Six bosons on Haldane's sphere at 2l = 9 with Coulomb repulsion

N = 6 bosons share the 10 orbitals of one Landau level on a sphere, a finite shell with l = 9/2. That is one flux quantum below the value 2l = 2 N − 2 of Laughlin's ν = 1/2 state. With n_m the number of pairs of angular momentum 2l − m (m even), and Haldane's pseudopotentials V_m as coefficients,
H = 0.9762 n₀ + 0.3867 n₂ + 0.2999 n₄ + 0.2654 n₆ + 0.2508 n₈.
These are the rounded values for 1/r (in units of e²/εℓ) in the n = 0 Landau level, with r the chord in magnetic lengths ℓ and radius √(9/2). There is no neutralizing background. Bound the ground-state energy E.

Bounds are rounded outwards (lower ones down, upper ones up), and the certificate's constant down. Gaps come from the printed numbers.

The 5 numbers n_m ≥ 0 sum to 15. Spread evenly over the pair states they give 8.252, the mean energy of all 5,005 states. The occupations 2000030001 of the L_z orbitals give E ≤ 6.591. An unrestricted condensate (0.1 s) gives E ≤ 7.205. The best vector in 227 occupation states (20 ms) gives E ≤ 5.494. Gaps to the best upper bound are given as shares of the 2.758 gained below that mean.

Minimizing ⟨H⟩ over mean n_m, under conditions that every state obeys, bounds E from below. The rank-k density multipole has the square G_k = 6 + 2 Σ R_k(m) n_m ≥ 0, where the 6j symbol in R_k(m) = 10(−1)^m{9/2 9/2 9−m; 9/2 9/2 k} makes it a polynomial in x = (9 − m)(10 − m)/49.5 − 1: R₁ = x, R₂ = (99 x² + 2 x − 33)/64.
With G₁ alone, the minimum 4.979 has n₂ = 72/13 and n₄ = 123/13, where R₁ ≈ 0.131, −0.394 and G₁ = 0. Dually, with rounded multipliers, every V_m ≥ 0.3649 + 0.1653 R₁, and Σ R_k n_m ≥ −3, so E ≥ 15·0.3649 − 3·0.1653 ≥ 4.977.
With G₁ and G₂ alone, the minimum 5.091 has n₂ = 322/39, n₄ = 384/91 and n₈ = 53/21, where R₂ ≈ −0.485, −0.288, 0.879 and G₁ = G₂ = 0. Dually, again with rounded multipliers, every V_m ≥ 0.3852 + 0.1827 R₁ + 0.0465 R₂, so E ≥ 15·0.3852 − 3·0.2292 ≥ 5.090.
Each row gives the bound, and the multipole that its minimum violates most, both from unrounded n_m.
conditions | E ≥ | gap | worst multipole | time
G_k, k ≤ 1 | 4.979 | 19% | G₂ = −4.8 | <1 ms
G_k, k ≤ 2 | 5.091 | 15% | all ≥ 0 | <1 ms
Onsager's choice, subtracting the potential's own multipole expansion, gives 4.471 (gap 37%).

A rounded certificate for the full linear program subtracts
0.091 G₁ + 0.023 G₂
from H, leaving the constant −0.68400 and pair energies ≥ 0.38483. So E ≥ 15·0.38483 − 0.68400 ≥ 5.088. The best trial state's excess of 0.406 over that sits, by unrounded values, in n₀ (78%), G₁ (11%) and G₂ (9%), with the other 2% in smaller terms. The unrounded certificate, which isn't printed, proves the stronger 5.091.

In all, 5.091 ≤ E ≤ 5.494, with the lower bound from the unrounded certificate.

The mean n_m at each optimum, and the structure factor from all the unrounded n_m (uncertified):
m | x | spread evenly | linear program | best trial
0 | 0.82 | 5.18 | 0 | 0.76
2 | 0.13 | 4.09 | 8.26 | 7.22
4 | −0.39 | 3.00 | 4.22 | 3.36
6 | −0.76 | 1.91 | 0 | 2.56
8 | −0.96 | 0.82 | 2.52 | 1.11
G_k/6 for k = 1, …, 9, linear program: 0, 0, 0.28, 2.18, 1.32, 2.09, 2.02, 1.01, 1.75.
Best trial: 0.08, 0.27, 0.75, 1.51, 1.86, 1.73, 1.57, 1.57, 1.60.

Adding ⟨H⟩ ≤ 5.494 and extremizing each quantity proves that every ground state has ⟨n₀⟩ ≤ 0.97, 4.61 ≤ ⟨n₂⟩ ≤ 10.52, 2.68 ≤ ⟨G₅⟩ ≤ 19.30 and G₁ ≤ 2.72. As L(L + 1) = 24.75 G₁, its angular momentum is L ≤ 7, out of a possible 27.